Ground-state bootstrap of a soft mode with two components

On the whole of ℝ², with ħ = 1, H = ½(p_x² + p_y²) + V and
  V = −(x² + y²) + 0.5(x² + y²)² + 2x²y² + 0.5(x + y) + 3x.
Bound the ground energy E₀ on both sides.

Bounds, including derived ones, are rounded outwards (lower ones down, upper ones up). Widths, growth factors and percentages come from the printed numbers, and keep two significant digits.

Expanded, V = 0.5x⁴ + 3x²y² + 0.5y⁴ − x² − y² + 3.5x + 0.5y. The partial derivatives of V are
  V_x = 2x³ + 6xy² − 2x + 3.5
  V_y = 6x²y + 2y³ − 2y + 0.5
Stationarity, ⟨[H, O]⟩ = 0, gives
  O = xp_x: ⟨p_x²⟩ = 2⟨x⁴⟩ + 6⟨x²y²⟩ − 2⟨x²⟩ + 3.5⟨x⟩
  O = yp_y: ⟨p_y²⟩ = 6⟨x²y²⟩ + 2⟨y⁴⟩ − 2⟨y²⟩ + 0.5⟨y⟩
  O = p_x: 2⟨x³⟩ + 6⟨xy²⟩ − 2⟨x⟩ + 3.5 = 0
  O = p_y: 6⟨x²y⟩ + 2⟨y³⟩ − 2⟨y⟩ + 0.5 = 0
So E₀ = ⟨ε⟩, with ε = 1.5x⁴ + 9x²y² + 1.5y⁴ − 2x² − 2y² + 5.25x + 0.75y.

Every state has ⟨O†O⟩ ≥ 0, and the ground state also has ⟨O†[H, O]⟩ ≥ 0, as O cannot lower its energy. For O = ∂_x + W, with a polynomial W, these are ⟨P⟩ ≥ 0 and ⟨N⟩ ≥ 0, where
  P = xV_x + W² − W_x, N = ½V_xx − 2WV_x + 0.5|∇W|², and likewise in the other variables.

From below:
  O = ∂_x + 2.2 + 0.55x + 0.08y − 0.89x² + 0.02xy − 0.89y²: P₁ = 2.7921x⁴ − 0.0356x³y + 7.5846x²y² − 0.0356xy³ + 0.7921y⁴ − 0.979x³ − 0.1204x²y − 0.9758xy² − 0.1424y³ − 5.6135x² + 0.176xy − 3.9096y² + 7.7x + 0.332y + 4.29
  O = ∂_y + 0.28 + 0.08x + 0.55y + 0.01x² − 1.8xy + 0.01y²: P₂ = 0.0001x⁴ − 0.036x³y + 9.2402x²y² − 0.036xy³ + 2.0001y⁴ + 0.0016x³ − 0.277x²y − 1.9784xy² + 0.011y³ + 0.012x² − 0.92xy − 1.6919y² + 1.8448x + 0.788y − 0.4716
  ε − 0.498P₁ − 0.494P₂ + 0.008V_x + 0.002V_y = 0.1094848x⁴ + 0.0355128x³y + 0.6582104x²y² + 0.0355128xy³ + 0.1174848y⁴ + 0.5027516x³ + 0.2087972x²y + 1.511278xy² + 0.0694812y³ + 0.789595x² + 0.366832xy + 0.7827794y² + 0.4880688x + 0.191392y − 1.8744496
This equals −1.985 + vᵀGv, where the positive pivots of G's Gaussian elimination show that it is a sum of squares:
  v = (y², xy, x², y, x, 1), G = [0.1174848, 0.0177564, 0.104, 0.0347406, 0.242, 0.0963; 0.0177564, 0.4502104, 0.0177564, 0.513639, 0.075, 0.0755; 0.104, 0.0177564, 0.1094848, 0.0293986, 0.2513758, 0.102; 0.0347406, 0.513639, 0.0293986, 0.5901794, 0.107916, 0.095696; 0.242, 0.075, 0.2513758, 0.107916, 0.585595, 0.2440344; 0.0963, 0.0755, 0.102, 0.095696, 0.2440344, 0.1105504], pivots ≈ 0.12, 0.45, 0.017, 0.0016, 0.0051, 0.0015
Hence E₀ ≥ −1.985.

From above:
  O = ∂_x + 3x: N₃ = −12x⁴ − 36x²y² + 15x² + 3y² − 21x + 3.5
  O = ∂_y + 3y: N₄ = −36x²y² − 12y⁴ + 3x² + 15y² − 3y + 3.5
  −ε − 0.23N₃ − 0.23N₄ + 1.1V_x + 0.04V_y = 1.26x⁴ + 7.56x²y² + 1.26y⁴ + 2.2x³ + 0.24x²y + 6.6xy² + 0.08y³ − 2.14x² − 2.14y² − 2.62x − 0.14y + 2.26
This equals 0.14 + vᵀGv:
  v = (y², xy, x², y, x, 1), G = [1.26, 0, 1.23, 0.04, 1.05, −1.59; 0, 5.1, 0, 2.25, 0.088, −0.06; 1.23, 0, 1.26, 0.032, 1.1, −1.57; 0.04, 2.25, 0.032, 1.04, 0.06, −0.07; 1.05, 0.088, 1.1, 0.06, 1, −1.31; −1.59, −0.06, −1.57, −0.07, −1.31, 2.12], pivots ≈ 1.3, 5.1, 0.059, 0.045, 0.028, 0.053
Hence E₀ ≤ −0.14.

Give weight 1 to x and y and weight 2 to each momentum. Both conditions, for all O up to a total weight, and stationarity, for products of two such O, form a semidefinite program in the moments. Its least and greatest ⟨H⟩ bound E₀, and its duals are checked exactly. The width between the bounds is relative to the zero-point energy, E₀ − min V ≈ 3.05.

constraints | free moments | lower | upper | width | seconds
⟨V⟩ with position moments only | 14 | −4.9828 | none | — | 0.02
weight 2, without ⟨O†[H, O]⟩ ≥ 0 | 11 | −1.980 | none | — | 0.02
weight 2 (8 operators) | 17 | −1.980 | −0.41 | 0.51 | 0.04
weight 3 (16 operators) | 35 | −1.9377 | −1.911 | 0.0088 | 0.1
weight 4 (30 operators) | 52 | −1.93013 | −1.9288 | 4.4×10⁻⁴ | 0.6
weight 5 (50 operators) | 85 | −1.93001710 | −1.93001585 | 4.1×10⁻⁷ | 3
weight 6 (80 operators) | 115 | −1.93001679 | −1.93001677 | 6.6×10⁻⁹ | 11

Trial states give E₀ ≤ −1.865 (Hartree product) and E₀ ≤ −1.93001678 (44 oscillator states a variable). The bootstrap's upper bound passes the first at weight 3.

With constraints left out at weight 4, each bound's distance from the opposite end of the best interval, [−1.93001679, −1.93001678], grows by the factor in brackets:

restriction | lower | upper
momenta appear in no product | −1.942 (×110) | −0.41 (×1200)
no product of two momenta | −1.93038 (×3.2) | −1.9287 (×1.1)
no O above weight 2 mixes variables | −1.9378 (×69) | −1.838 (×76)
⟨O†O⟩ only without momenta | −2.005 (×660) | −1.72 (×170)
⟨O†O⟩ only to weight 3 | −1.9327 (×24) | −1.9238 (×5.1)

The same constraints bound other means. The further columns are uncertified.

mean of | certified at weight 4 | a loose optimum at weight 2, without ⟨O†[H, O]⟩ ≥ 0 | Hartree product state
x | [−1.1806, −1.1792] | −1.16 | −1.19
y | [−0.0766, −0.0752] | −0.087 | −0.058
x² | [1.5836, 1.5862] | 1.53 | 1.60
y² | [0.19801, 0.19894] | 0.20 | 0.17
xy | [0.07570, 0.07669] | 0.084 | 0.069
x⁴ | [3.5543, 3.5606] | 3.42 | 3.57
p_x² | [1.3902, 1.3933] | 1.30 | 1.43

The covariance of x and y is in [−0.0148, −0.0119], so they are anticorrelated. The variance of y is at least 0.192, so the dipole sum rule makes its polarizability at least 4 × 0.192² ≥ 0.147. A Gaussian with variances 0.17 and 0.17, centred at (−1.2, −0.06), gives E₀ ≤ −1.8447, above the best upper bound by 2.8% of the zero-point energy.